A one-dimensional cluster ABC with contact forces

The real line holds one particle A of mass 4, one particle B of mass 2 and one particle C of mass 1. H = Σpᵢ²/2mᵢ + Σgᵢⱼδ(xᵢ − xⱼ) over three pairs (ħ = 1), where g(AB) = −3, g(AC) = −2 and g(BC) = 0. Is ABC stable, and where is the bottom E of its spectrum?

Decimal bounds, including those on the margin of stability, are rounded outwards (lower ones down, upper ones up). Percentages come from the printed bounds.

A pair of reduced mass μ has the cusp exp(−κ|x|), with κ = −μg: κ(AB) = 3 × 4/3 = 4, κ(AC) = 2 × 4/5 = 8/5 and κ(BC) = 0 × 2/3 = 0. So AB is bound at −½ × 4 × 3 = −6 and AC is bound at −½ × 8/5 × 2 = −8/5.

Hall–Post: the internal kinetic energy is the sum of the pairs' relative ones with weights (mᵢ + mⱼ)/7, and each weight divides that pair's energy. That gives E ≥ −6/(6/7) − (8/5)/(5/7) = −231/25 = −9.2400.

Barta: E is at least the least Hψ/ψ of any positive ψ. The product ψ of the three cusps cancels every δ, and decays in each gap at the rate a = Σκ of the pairs spanning it. With vᵢ = −∂ᵢ ln ψ/mᵢ, the three orderings up to reflection have
ordering | a | v | Hψ/ψ = −Σ½mv² | probability
ABC | 28/5, 8/5 | −7/5, 2, 8/5 | −98/25 − 4 − 32/25 = −46/5 | 5/14
ACB | 28/5, 4 | −7/5, 8/5, 2 | −98/25 − 32/25 − 4 = −46/5 | 1/7
BAC | 4, 8/5 | −2, 3/5, 8/5 | −4 − 18/25 − 32/25 = −6 | 1/2
The least value, in ABC and ACB, proves E ≥ −46/5 = −9.2000. The probabilities go as 1/Πa, and averaging gives E ≤ −38/5 = −7.6000.

The v need not be a gradient. Squaring ∂ᵢ + mᵢvᵢ proves E ≥ −max Σ½mv² whenever the separation speeds of two neighbours, before and after their exchange, add up to at least −2g: 6 for AB, 4 for AC and 0 for BC. The optimum rounds to this, with v reversed and negated in mirror images.
ordering | v | Σ½mv²
ABC | −1.28, 1.81, 1.51 | 7.69295
ACB | −1.28, 1.51, 1.81 | 7.69295
BAC | −2.25, 0.66, 1.87 | 7.68215
In BAC, for instance, BA has 2.91 + 3.09 = 6 with ABC and AC has 1.21 + 2.79 = 4 with BCA. Hence E ≥ −7.69295.

For an upper bound, let the rate in a gap depend freely on the two groups that it separates: a = 5.4 for A–BC, 4.2 for B–AC and 1.7 for C–AB.
ordering | probability | v | Σ½mv² | contacts Σga
ABC | 0.3717 | −1.35, 1.85, 1.7 | 8.513 | −16.2
ACB | 0.1504 | −1.35, 1.2, 2.1 | 8.775 | −10.8
BAC | 0.4779 | −2.1, 0.625, 1.7 | 6.636 | −12.6 − 3.4 = −16
The unrounded entries give E ≤ −7.6366, and sums of 3, 8 and 24 such functions give −7.6452, −7.6549 and −7.6568 (0.44 s).

Against E ≤ −7.6568, relative gaps are 21% for Hall–Post, 20% for Barta and 0.41% for the unrounded v, whose bound is −7.6882 (6 ms). Uncertified, the optimum's multipliers (and the trial state) give probability 0.445 (0.465) to BAC, 0.392 (0.381) to ABC and 0.163 (0.154) to ACB, while ⟨δ⟩ is 4.01 (4.01) for AB, 1.67 (1.64) for AC and 1.18 (1.23) for BC.

Thresholds are −6 for C + AB, −8/5 for B + AC and 0 for A + BC. So ABC is stable, by at least 1.6568 and at most 1.6882, against C + AB.